Anticommutation bounds for the Kitaev model on a trivalent cage of 4 quadrilaterals, 4 pentagons and 2 hexagons

With Pauli matrices X, Y, Z on 16 sites, H is the sum of
−3XᵢXⱼ on i–j = 1–2, 3–9, 4–5, 6–13, 7–8, 10–11, 12–16, 14–15
−2YᵢYⱼ on i–j = 1–16, 2–15, 3–4, 5–14, 6–7, 8–11, 9–10, 12–13
−2ZᵢZⱼ on i–j = 1–10, 2–3, 4–7, 5–6, 8–9, 11–12, 13–14, 15–16
Bound its lowest eigenvalue E₀.

Bounds are rounded outwards (lower ones down, upper ones up). Percentages come from the printed bounds.

The 24 terms alone give E₀ ≥ −8×3 − 16×2 = −56. If strings P anticommute in pairs, (Σ cP)² = Σ c². Split H into such groups, and add up their minima:
  −3X₁X₂ − 2Y₂Y₁₅ − 2Z₂Z₃ ≥ −√17
  −3X₃X₉ ≥ −3
  −3X₄X₅ − 2Y₃Y₄ − 2Z₄Z₇ ≥ −√17
  −3X₆X₁₃ − 2Y₆Y₇ − 2Z₅Z₆ ≥ −√17
  −3X₇X₈ − 2Y₈Y₁₁ − 2Z₈Z₉ ≥ −√17
  −3X₁₀X₁₁ − 2Y₉Y₁₀ − 2Z₁Z₁₀ ≥ −√17
  −3X₁₂X₁₆ − 2Y₁₂Y₁₃ − 2Z₁₁Z₁₂ ≥ −√17
  −3X₁₄X₁₅ − 2Y₅Y₁₄ − 2Z₁₃Z₁₄ ≥ −√17
  −2Y₁Y₁₆ − 2Z₁₅Z₁₆ ≥ −√8
So E₀ ≥ −7×√17 − 3 − √8 ≥ −34.691.

Halving some terms between two groups does better:
  −1.5X₁X₂ − Y₁Y₁₆ − Z₁Z₁₀ ≥ −√4.25
  −1.5X₁X₂ − Y₂Y₁₅ − Z₂Z₃ ≥ −√4.25
  −1.5X₃X₉ − Y₃Y₄ − Z₂Z₃ ≥ −√4.25
  −1.5X₃X₉ − Y₉Y₁₀ − Z₈Z₉ ≥ −√4.25
  −1.5X₄X₅ − Y₃Y₄ − Z₄Z₇ ≥ −√4.25
  −1.5X₄X₅ − Y₅Y₁₄ − Z₅Z₆ ≥ −√4.25
  −1.5X₆X₁₃ − Y₆Y₇ − Z₅Z₆ ≥ −√4.25
  −1.5X₆X₁₃ − Y₁₂Y₁₃ − Z₁₃Z₁₄ ≥ −√4.25
  −1.5X₇X₈ − Y₆Y₇ − Z₄Z₇ ≥ −√4.25
  −1.5X₇X₈ − Y₈Y₁₁ − Z₈Z₉ ≥ −√4.25
  −1.5X₁₀X₁₁ − Y₈Y₁₁ − Z₁₁Z₁₂ ≥ −√4.25
  −1.5X₁₀X₁₁ − Y₉Y₁₀ − Z₁Z₁₀ ≥ −√4.25
  −1.5X₁₂X₁₆ − Y₁Y₁₆ − Z₁₅Z₁₆ ≥ −√4.25
  −1.5X₁₂X₁₆ − Y₁₂Y₁₃ − Z₁₁Z₁₂ ≥ −√4.25
  −1.5X₁₄X₁₅ − Y₂Y₁₅ − Z₁₅Z₁₆ ≥ −√4.25
  −1.5X₁₄X₁₅ − Y₅Y₁₄ − Z₁₃Z₁₄ ≥ −√4.25
So E₀ ≥ −16×√4.25 ≥ −32.985.

From above, take a stabilizer state with X₁X₂ = X₃X₉ = X₄X₅ = X₆X₁₃ = X₇X₈ = X₁₀X₁₁ = X₁₂X₁₆ = X₁₄X₁₅ = +1. The other 16 terms average 0, as each anticommutes with one of these (Y₁Y₁₆ with X₁X₂, Y₂Y₁₅ with X₁X₂, Y₃Y₄ with X₃X₉, Y₅Y₁₄ with X₄X₅, Y₆Y₇ with X₆X₁₃, Y₈Y₁₁ with X₇X₈, Y₉Y₁₀ with X₃X₉, Y₁₂Y₁₃ with X₆X₁₃, …). So E₀ ≤ −8×3 = −24.

A Lanczos vector on 65,536 states certifies E₀ ≤ −30.50543. Relative to that upper bound, the groups are 8.1% off and the stabilizer state 21%. A moment bound minimizes ⟨H⟩ requiring only ⟨O†O⟩ ≥ 0, for O in the span of 1 and:
  the 48 single Paulis (13 moments after symmetry): no gain over −56
  the 24 terms, knowing only which anticommute (Lovász): E₀ ≥ −32.985, 8.1% off
  the terms, with their true products (133 moments): E₀ ≥ −32.985, 8.1% off
  + all strings on a site or bond (188 moments, 0.1 s): E₀ ≥ −32.985, 8.1% off
  + products of touching terms (598 moments, 0.3 s): E₀ ≥ −31.149, 2.1% off
  + products of any two terms (3321 moments, 22 s): E₀ ≥ −30.526, 0.067% off

Uncertified means of each type of term:
term | Lovász | last relaxation | a ground state
XX | 0.728 | 0.685 | 0.685
YY | 0.485 | 0.451 | 0.451
ZZ | 0.485 | 0.429 | 0.427